Band bottom of an orthorhombic array of antidots with space group Pnnn

A particle in the infinite continuum has H = −∇²/(4π²) + V. The cell is spanned by perpendicular vectors of lengths 1, 0.8 and 1.25. With centres in fractional coordinates, V = 1 in balls of radius 0.18 centred at (0.1, 0.1, 1/8), (0.1, 0.4, 3/8), (0.4, 0.1, 3/8), (0.4, 0.4, 1/8), (0.6, 0.6, 7/8), (0.6, 0.9, 5/8), (0.9, 0.6, 5/8) and (0.9, 0.9, 7/8); and V = 0 elsewhere. Bound its least energy E₀.

Bounds are rounded outwards (lower ones down, upper ones up), and each term in a sum's upper bound is rounded up. Percentage widths come from the printed numbers.

The balls fill f = 8×(4π/3)×0.18³ ≈ 0.19543 of the cell. So ⟨V⟩ ≈ 0.19543, its variance is σ² ≈ 0.15724, and 0 ≤ E₀ ≤ 0.1955. Wave vectors are listed in the reciprocal basis, so exp(2πi G·r) is periodic for integers G = (h, j, l), and |G|² = h² + 1.5625j² + 0.64l². The ground state is periodic, and every wave but the constant has kinetic energy t = |G|² ≥ 0.64. Temple's bound is ⟨V⟩ − σ²/(0.64 − ⟨V⟩) ≥ −0.159, no better than min V. Capping all those t at 0.64 lowers H to 0.64 + V minus 0.64 times the projector on the constant. So E is a lower bound if 0.64 + V − E is positive, with harmonic mean at least 0.64. At E = 0.0801 that mean is 1/(0.19543/1.5599 + 0.80457/0.5599) ≈ 0.64009.

The Fourier coefficients are V(G) = V f F S, where F = 3(sin x − x cos x)/x³ at x = 2π|G| × radius, and S is the mean of exp(−2πi G·r) over the centres. Let w sum |V(G)|² over a set of equivalent G, so that by Parseval the w total σ². Among the first shells, it vanishes for (0, 0, 1), (1, 0, 0), (0, 1, 0) and (0, 0, 2). Off the constant, H ≥ t, so by the Schur complement any E below 0.64 with Σ w/(t − E) ≤ ⟨V⟩ − E is a lower bound. Try E = 0.1382, with F and w calculated from unrounded values:

G | count | t | x | F | S | w | w/(t − 0.1382) ≤
(1, 0, 1) | 4 | 1.64 | 1.45 | 0.805 | −0.416 | 0.01712 | 0.01140
(0, 1, 1) | 4 | 2.2025 | 1.68 | 0.745 | −0.416 | 0.014655 | 0.00710
(1, 1, 0) | 4 | 2.5625 | 1.81 | 0.708 | −0.345 | 0.009150 | 0.00378
(1, 1, 1) | 8 | 3.2025 | 2.02 | 0.646 | 0.463 | 0.02731 | 0.00892

The remaining 0.08901, or 57% of σ², has t ≥ 3.56 and adds at most 0.02602. The total, 0.05722, is under ⟨V⟩ − E ≥ 0.05723, so E₀ ≥ 0.1382, which beats 0.0801.

Now keep all waves below t = Λ, and write [g] for a function's matrix in them. Schur's bound subtracts ([V²] − [V]²)/(Λ − E) from [V]. Capping the kinetic energy at Λ replaces [V] by [1/(Λ + V − E)]⁻¹ − Λ + E, since a positive g is at least [1/g]⁻¹. Either way, E is a lower bound if t plus that matrix has no eigenvalue below E.

waves | Λ | Ritz (upper) | Schur | capped | width/(⟨V⟩ − E₀) | time
1 | 0.640 | 0.20 | −0.04 | 0.08 | 383% | 4 ms
15 | 2.56 | 0.180 | 0.133 | 0.143 | 118% | 5 ms
51 | 5.56 | 0.169 | 0.156 | 0.157 | 38% | 9 ms
143 | 10.9 | 0.1648 | 0.1613 | 0.1615 | 11% | 31 ms
413 | 21.0 | 0.1646 | 0.1629 | 0.1629 | 5.4% | 0.3 s
987 | 38.6 | 0.16408 | 0.16355 | 0.16356 | 1.7% | 2.9 s

So 0.16356 ≤ E₀ ≤ 0.16408. The table's percentages take ⟨V⟩ − E₀ as 0.03135. From 143 waves on, the width falls about as Λ^−1.5. The Ritz state has kinetic energy 0.027, and 14% of its weight in the balls, which fill 20%.

Second-order perturbation theory has Σw/t ≈ 0.01044 + 0.00665 + 0.00357 + 0.00853, plus at most 0.02501. Its energy, in [0.1412, 0.1663], isn't placed on either side of E₀ by these bounds.

At other strengths:

V scaled by | ⟨V⟩ | capped, one wave | E₀ from 413 waves
−1 | −0.1954 | −0.5769 | [−0.2374, −0.2348]
0.25 | 0.0489 | 0.0366 | [0.04661, 0.04674]
1 | 0.1954 | 0.0801 | [0.1629, 0.1646]
4 | 0.7817 | 0.1104 | [0.421, 0.435]